Bottom of the lowest band, from local energies, in a body-centred cubic lattice with space group Im3̄m

A particle in the infinite continuum has H = −∇² + V, where

V = 8 C₁
C₁ = cos 2x cos y cos z + cyclic

Lengths are in units of a/2π and energies of (2πħ/a)²/2m, for a cube of side a. Reciprocal vectors G = (h, j, l) have integer entries with h + j + l even, and |G|² = h² + j² + l². Bound the least energy E₀, which is measured from V's mean. “+ cyclic” adds the two images, under x → y → z → x, of all the terms before it in its sum.

Bounds are rounded outwards (lower ones down, upper ones up). Percentages come from the printed numbers.

Term by term V ≥ −(8×3) = −24, and subdividing the cell proves V ≥ v = −12.1. To improve on E₀ ≥ −12.1, write H = (∇ + ∇S)†·(∇ + ∇S) + ε, with S real and periodic. Here ε = V + ∇²S − |∇S|² is the local energy of exp(−S). The first term is nonnegative and annihilates exp(−S), so min ε ≤ E₀ ≤ max ε (Barta).

Build S from C₁. Each symmetrized wave C below has −∇²C = tC, so its coefficient in ∇Cᵢ·∇Cⱼ is that in CᵢCⱼ times (tᵢ + tⱼ − t)/2.

wave | t | size at most
C₁ | 6 | 3
C₂ = cos(x + y) + cos(x − y) + cyclic | 2 | 6
C₃ = cos 2x + cos 2y + cos 2z | 4 | 3
C₄ = cos(2x + 2y) + cos(2x − 2y) + cyclic | 8 | 6
C₅ = cos 3x cos y + cos 3x cos z + cyclic | 10 | 6
C₆ = cos 3x cos 2y cos z + cos 3x cos y cos 2z + cyclic | 14 | 6
C₇ = cos 4x + cos 4y + cos 4z | 16 | 3
C₈ = cos(3x + 3y) + cos(3x − 3y) + cyclic | 18 | 6
C₉ = cos 4x cos 2y + cos 4x cos 2z + cyclic | 20 | 6
C₁₀ = cos 3x cos 3y cos 2z + cyclic | 22 | 3
C₁₁ = cos 4x cos 2y cos 2z + cyclic | 24 | 3

C₁² = 3/8 + (1/8) C₂ + (1/4) C₃ + (1/4) C₁ + (1/16) C₄ + (1/4) C₅ + (1/4) C₆ + (1/8) C₇ + (1/8) C₈ + (1/8) C₉ + (1/4) C₁₀ + (1/8) C₁₁, so |∇C₁|² = 9/4 + (5/8) C₂ + C₃ + (3/4) C₁ + (1/8) C₄ + (1/4) C₅ − (1/4) C₆ − (1/4) C₇ − (3/8) C₈ − (1/2) C₉ − (5/4) C₁₀ − (3/4) C₁₁

For S = s₁C₁, ε has mean −2.25 s₁², and its terms include C₁ times 8 − 6 s₁ − 0.75 s₁².

The coefficient 4/3 would make ∇²S cancel V. Tuned for a term-by-term estimate, S = 0.4 C₁ gives
ε = −0.36 + 5.48 C₁ − 0.1 C₂ − 0.16 C₃ − 0.02 C₄ − 0.04 C₅ + 0.04 C₆ + 0.04 C₇ + 0.06 C₈ + 0.08 C₉ + 0.2 C₁₀ + 0.12 C₁₁.
The waves add up to at most 20.040 in size, so E₀ ≥ −20.40, which is no better than v.

Tuned for the true minimum, S = 0.7 C₁ gives
ε = −1.1025 + 3.4325 C₁ − 0.30625 C₂ − 0.49 C₃ − 0.06125 C₄ − 0.1225 C₅ + 0.1225 C₆ + 0.1225 C₇ + 0.18375 C₈ + 0.245 C₉ + 0.6125 C₁₀ + 0.3675 C₁₁.
At (0, 0, π/2), ε ≈ −5.76, and subdivision proves −5.77 ≤ ε ≤ 11.5 everywhere.

Since min ε is concave in S, it can be maximized numerically, and then proved by subdivision. The listed waves join S in order of their terms' sizes in the last ε above. The shortfall is measured from the upper end of −3.485 ≤ E₀ ≤ −3.484, which Ritz's method and a Schur complement give in 838 fully symmetric functions (the ground state is positive, so it has that symmetry).

waves in S | rounded coefficient of C₁ | E₀ ≥ | relative shortfall | time
C₁ | 0.69 | −5.77 | 66% | 0.8 s
+ C₂, C₁₀ | 0.85 | −5.28 | 52% | 0.7 s
+ C₃, C₈, C₉ | 0.88 | −4.38 | 26% | 0.8 s
+ C₄, C₅, C₆, C₇, C₁₁ | 0.94 | −3.96 | 14% | 0.9 s

Add one wave to C₁ and optimize again, for six of the ten others. C₂ with a rounded coefficient of −0.044 gives E₀ ≥ −5.38 (removing 17% of the shortfall), C₃ with −0.17 gives −5.06 (31%), C₉ with −0.0060 gives −5.66 (4.8%), C₁₀ with 0.019 gives −5.48 (13%) and C₁₁ with 0.023 gives −5.27 (22%). C₈ removes little or nothing.

Second-order perturbation theory gives −8²×(3/8)/6 ≈ −4.000, which is provably too low, by about 15% of |E₀|.